The dipole moment μ_y of uric acid from energy bounds alone

Uric acid, C₅H₄N₄O₃, has the SMILES O=c1[nH]c(=O)c2[nH]c(=O)[nH]c2[nH]1, whose order numbers its heavy atoms. It is held planar, with these (y, z) in Å: O1 (1.20, −3.24), C2 (0.63, −2.16), N3 (−0.75, −2.00), C4 (−1.53, −0.81), O5 (−2.75, −0.86), C6 (−0.69, 0.35), N7 (−1.01, 1.71), C8 (0.14, 2.48), O9 (0.27, 3.69), N10 (1.19, 1.52), C11 (0.67, 0.25), N12 (1.34, −0.95). Hydrogens lie on the outer bisectors, with N–H = 1.01 Å. Ĥ is the Coulomb Hamiltonian of 16 π electrons (70 more are frozen) in 10 orbitals: π₁² π₂² π₃² π₄² π₅² π₆² π₇² π₈² of Hartree–Fock (RHF) in 6-31G, and the lowest 2 of the 4 virtual π combinations closest to the STO-3G space. Its rounded integrals define a finite-basis problem, not the continuum one. Energies are in mEh, with totals counted from E(RHF) = −633.823 Eh. The Fock levels are π₁ −717, π₂ −663 (18% on C2), π₃ −600, π₄ −557 (21% on O9), π₅ −499 (44% on N7), π₆ −471 (30% on N12), π₇ −446 (44% on N3), π₈ −328 (30% on C6), π₉ 145 (31% on C11) and π₁₀ 200 (49% on C2). Percentages are uncertified weights of orbitals on atoms and, below, of vectors in excitations i → a of the RHF determinant (only the largest are listed).

ψ is the lowest of 825 ¹A′ states (in Cs), and A is the dipole moment μ_y, Σqy over all charges q, about the centre of nuclear charge (in D). Operators are projected on these states. Enclose ⟨A⟩ in ψ from the concavity of the lowest energy of Ĥ + λA, using a sharp floor under the second level and these trial states, found anew at each λ in fixed orbitals: Ritz vectors in the Hartree–Fock determinant's Krylov spaces. Bounds are rounded outwards. Widths are taken from the printed bounds; other table entries, intermediate steps and diagnostics use unrounded values.

As exceptions, the worked example's bounds on ⟨A⟩, its δ, each λ* and ratios quoted in the text come from the printed numbers. The Ritz bound U is rounded up, and Temple's L down.

Shell by shell, RHF gives 4.412 (frozen electrons) − 2×1.675 (π₁) − 2×1.560 (π₂) + 2×4.142 (π₃) − 2×2.471 (π₄) + 2×1.056 (π₅) − 2×3.914 (π₆) + 2×3.134 (π₇) + 2×0.800 (π₈) ≈ 3.44. A's spectrum lies between A₋ = −31.2 and A₊ = 29.6. With ψ as a trial state, the lowest ¹A′ level of Ĥ + λ(A − 3.4) obeys E₀(λ) ≤ E₀(0) + λ(⟨A⟩ − 3.4). So ⟨A⟩ is enclosed by a Ritz bound U ≥ E₀(0) and Temple's L = E − σ²/(β − E) ≤ E₀(±λ), where E and σ are a trial state's mean energy and spread. β is the second level (at λ = 0, 86% π₈ → π₉) rounded down, and is proved by an untimed Cholesky factorization after lifting the lowest state. λ is in mEh per D.

Krylov 4 (4 functions) has U = −34.847. At λ = 2, L = −35.6075 − 17.360²/(264 + 35.6075) ≈ −36.614, so ⟨A⟩ ≥ 3.4 + (−36.614 + 34.847)/2 ≈ 2.5. At λ = −2, L = −35.0489 − 14.623²/(255 + 35.0489) ≈ −35.787, so ⟨A⟩ ≤ 3.4 + (−34.847 + 35.787)/2 ≈ 3.9.
λ | E | σ | β | L | ⟨A⟩
−10 | −45.375 | 27.2 | 225 | −48.115 | ≤ 4.8
−5 | −37.132 | 17.5 | 245 | −38.213 | ≤ 4.1
−2 | −35.049 | 14.6 | 255 | −35.787 | ≤ 3.9
−1 | −34.829 | 14.6 | 258 | −35.557 | ≤ 4.2
−0.5 | −34.808 | 14.8 | 259 | −35.551 | ≤ 4.9
0 | −34.847 | 15.1 | 260 | −35.618 | –
0.5 | −34.946 | 15.5 | 261 | −35.758 | ≥ 1.5
1 | −35.106 | 16.0 | 262 | −35.970 | ≥ 2.2
2 | −35.608 | 17.4 | 264 | −36.614 | ≥ 2.5
5 | −38.609 | 22.8 | 267 | −40.309 | ≥ 2.3
10 | −48.715 | 32.9 | 255 | −52.278 | ≥ 1.6

Summed over excited states, the uncertified curvature −E₀″(0) is χ = 2×4.02²/296 (86% π₈ → π₉) + 2×3.20²/370 (81% π₇ → π₉) + 2×3.50²/406 (69% π₇ → π₁₀) + 2×1.43²/410 (60% π₆ → π₉) + … ≈ 0.259. If the uncertainty δ = U − L(0) = 0.771 and χ stayed constant, ±λ would give a width of 2δ/λ + χλ, which is least, 1.3, at λ* = √(1.542/0.259) ≈ 2.4. Of the actual 1.4, rounding aside, about 47% comes from the errors of L, 38% from curvature and the rest from the error of U. Upper bounds E cannot replace L: doing so at λ = ±0.1 would claim [3.250, 3.274], and miss the true 3.233.

For each trial space, trying round λ in a range set by λ*, the excitation gap and A's spread, and with the width in units of 0.205, the distance from RHF's 3.438 to the uncertified true 3.233:
trial | dimension | ms each | δ | λ* | best λ tried | lower | upper | width
RHF | 1 | <0.1 | 140 | 33 | 10, −20 | −13 | 21 | 170
Krylov 2 | 2 | 1 | 10 | 8.8 | ±10 | 0.3 | 6.2 | 29
Krylov 4 | 4 | 3 | 0.77 | 2.4 | ±2 | 2.5 | 3.9 | 6.8
Krylov 6 | 6 | 4 | 0.081 | 0.79 | ±1 | 3.00 | 3.44 | 2.1
Krylov 8 | 8 | 5 | 0.0082 | 0.25 | ±0.2 | 3.16 | 3.30 | 0.68
Krylov 12 | 12 | 9 | 0.00012 | 0.030 | ±0.02 | 3.224 | 3.242 | 0.088

From Krylov 4 to Krylov 12, δ shrinks 6400-fold and the width 78-fold. The RHF value, 3.4377, is first excluded by Krylov 8, and Krylov 12 proves that correlation in this space lowers ⟨A⟩ by 0.195 to 0.214 D. ⟨A⟩ is positive, as Krylov 2 is the first to prove. Of the uncertified shift, −0.205, changes of occupation (chiefly π₄ −0.010, π₇ −0.016, π₈ −0.022, π₉ +0.039 and π₁₀ +0.036) supply −0.032. The other −0.173 is off-diagonal, A_pq times the density matrix, with its largest terms from π₈–π₉ (2×3.83×(−0.0149) ≈ −0.11), π₇–π₁₀ (2×2.35×0.0172 ≈ 0.081) and π₇–π₉ (2×1.82×(−0.0176) ≈ −0.064).